Lowest energy at 5 flux quanta per cell in a square lattice with plane group p4gm

A spinless charge in the infinite plane has H = (−i∇ − A)² + V, with

V = 1.5 C₁ − 0.5 C₂ − 0.5 C₃
C₁ = cos x cos y
C₂ = sin 2x sin y − sin x sin 2y
C₃ = sin 3x sin 2y − sin 2x sin 3y

Lengths are in units of a/2π and energies of (2πħ/a)²/2m, for a square of side a. Reciprocal vectors G = (h, j) have integer entries, and |G|² = h² + j². The field B = curl A is uniform, and B times the cell's area is 2π × 5. Bound the bottom E₀ of the spectrum.

Bounds are rounded outwards (lower ones down, upper ones up) unless marked ≈, and the factors exp(−X/2) and √(1 − exp(−X)) below are rounded up. Percentages come from the printed numbers.

The cell's area is 4π², so B ≈ 0.795775, and without V the Landau levels are (2n + 1)B. Term by term V ≥ −(1.5×1 + 0.5×2 + 0.5×2) = −3.5, and subdividing the cell proves V ≥ v = −1.67. Hence E₀ ≥ B + v ≥ −0.875. By the diamagnetic inequality, E₀ is also at least its value with no field, which plane waves put above −0.294. To mix the two, let K = (−i∇ − A)² ≥ B and write H = 0.6K + (0.4K + V). The bracket is at least the bottom of −0.4∇² + V, which plane waves put above −0.578. So E₀ ≥ 0.6B − 0.578 ≥ −0.101, better than either.

Let P project on the lowest Landau level. It turns a wave exp(iG·r) into exp(−X/2) times a unitary, with X = |G|²/2B. These are the waves of V and V²:

wave | G² | sum of coefficients' sizes ≤ | X | exp(−X/2) ≤
C₁ | 2 | 1 | 1.2566 | 0.534
C₂ | 5 | 2 | 3.1416 | 0.208
C₃ | 13 | 2 | 8.1681 | 0.017
C₄ = cos 2x + cos 2y | 4 | 2 | 2.513 | 0.285
C₅ = cos 2x cos 2y | 8 | 1 | 5.0265 | 0.082
C₈ = sin 4x sin y − sin x sin 4y | 17 | 2 | 10.7 | 0.005
C₉ = cos 3x cos 3y | 18 | 1 | 11.3 | 0.004
C₁₀ = cos 4x cos 2y + cos 2x cos 4y | 20 | 2 | 12.6 | 0.002
C₁₁ = sin 4x sin 3y − sin 3x sin 4y | 25 | 2 | 15.7 | 0.001
C₁₃ = cos 4x cos 4y | 32 | 1 | 20.1 | 0.001
C₁₄ = cos 5x cos 3y + cos 3x cos 5y | 34 | 2 | 21.4 | 0.001
C₁₅ = cos 6x + cos 6y | 36 | 2 | 22.6 | 0.001
C₁₆ = cos 5x cos 5y | 50 | 1 | 31.4 | 0.001
C₁₇ = cos 6x cos 4y + cos 4x cos 6y | 52 | 2 | 32.7 | 0.001

So ‖PVP‖ ≤ 1.5×0.534 + 1×0.208 + 1×0.017 = 1.026. Each wave leaks out of the level with amplitude √(1 − exp(−X)), so the squared coupling to higher levels is at most (1.5×0.846 + 1×0.979 + 1×1)² ≤ 10.55. It's also at most ‖PV²P‖, and
V² = 0.8125 + 0.375 C₄ + 0.5625 C₅ − 0.375 C₈ − 0.125 C₉ + 0.1875 C₁₀ − 0.375 C₁₁ − 0.25 C₁₃ + 0.125 C₁₄ − 0.0625 C₁₅ − 0.125 C₁₆ + 0.0625 C₁₇
makes that at most 0.8125 + 0.75×0.285 + 0.5625×0.082 + 0.75×0.005 + 0.125×0.004 + 0.375×0.002 + 0.75×0.001 + 0.25×0.001 + 0.25×0.001 + 0.125×0.001 + 0.125×0.001 + 0.125×0.001 ≤ 1.08. The two blocks of H are at least B − 1.026 ≥ −0.2303 and 3B + v ≥ 0.7173. The 2×2 matrix with that diagonal and squared coupling 1.08 gives E₀ ≥ −0.899, which is no improvement. From above, the level's Gaussian state damps each wave by exp(−X). Centred at (0, 1)π, where C₁ ≈ −1.0000, C₂ ≈ 0 and C₃ ≈ 0, it gives E₀ ≤ 0.369.

The unitaries for (1, 0) and (0, 1) commute up to exp(±2πi × 1/5), so they reduce to 5×5 clock and shift matrices, times phases exp(iθ₁) and exp(iθ₂). Now let P keep N levels. At each θ, Ritz's method gives an upper bound. Any E < (2N + 1)B + v is a lower one if no eigenvalue falls below it on subtracting [PV²P − (PVP)²]/[(2N + 1)B + v − E] (Schur). The best state's energy is stationary in θ, so a grid of half-spacing δ misses it by at most ½Σ|V(G)|(|h| + |j|)²δ² ≈ 20.0δ², an allowance that the lower bounds include.

N | (2N + 1)B + v | E₀ ≥ | E₀ ≤ | width/(B − E₀) | allowance for θ | time
1 | 0.72 | −0.307 | 0.273 | 86% | 0.0027 | 2.9 s
2 | 2.31 | 0.012 | 0.207 | 29% | 0.0027 | 3.2 s
4 | 5.49 | 0.104 | 0.132 | 4.1% | 0.0027 | 5.2 s
8 | 11.86 | 0.1160 | 0.1260 | 1.5% | 0.0027 | 9.5 s
20 | 30.96 | 0.1176 | 0.1204 | 0.41% | 0.0027 | 28 s

So 0.1176 ≤ E₀ ≤ 0.1204, and the lattice lowers the energy by between 0.6753 and 0.6782. The lowest level's upper bound alone finds 77% of the proved 0.6753. At other fields:

flux quanta | B | E₀ | B − E₀
0 | 0 | [−0.294, −0.293] | [0.293, 0.294]
3 | 0.4775 | [−0.079, −0.070] | [0.547, 0.557]
5 | 0.795775 | [0.1176, 0.1204] | [0.6753, 0.6782]
10 | 1.5915 | [0.688, 0.689] | [0.902, 0.904]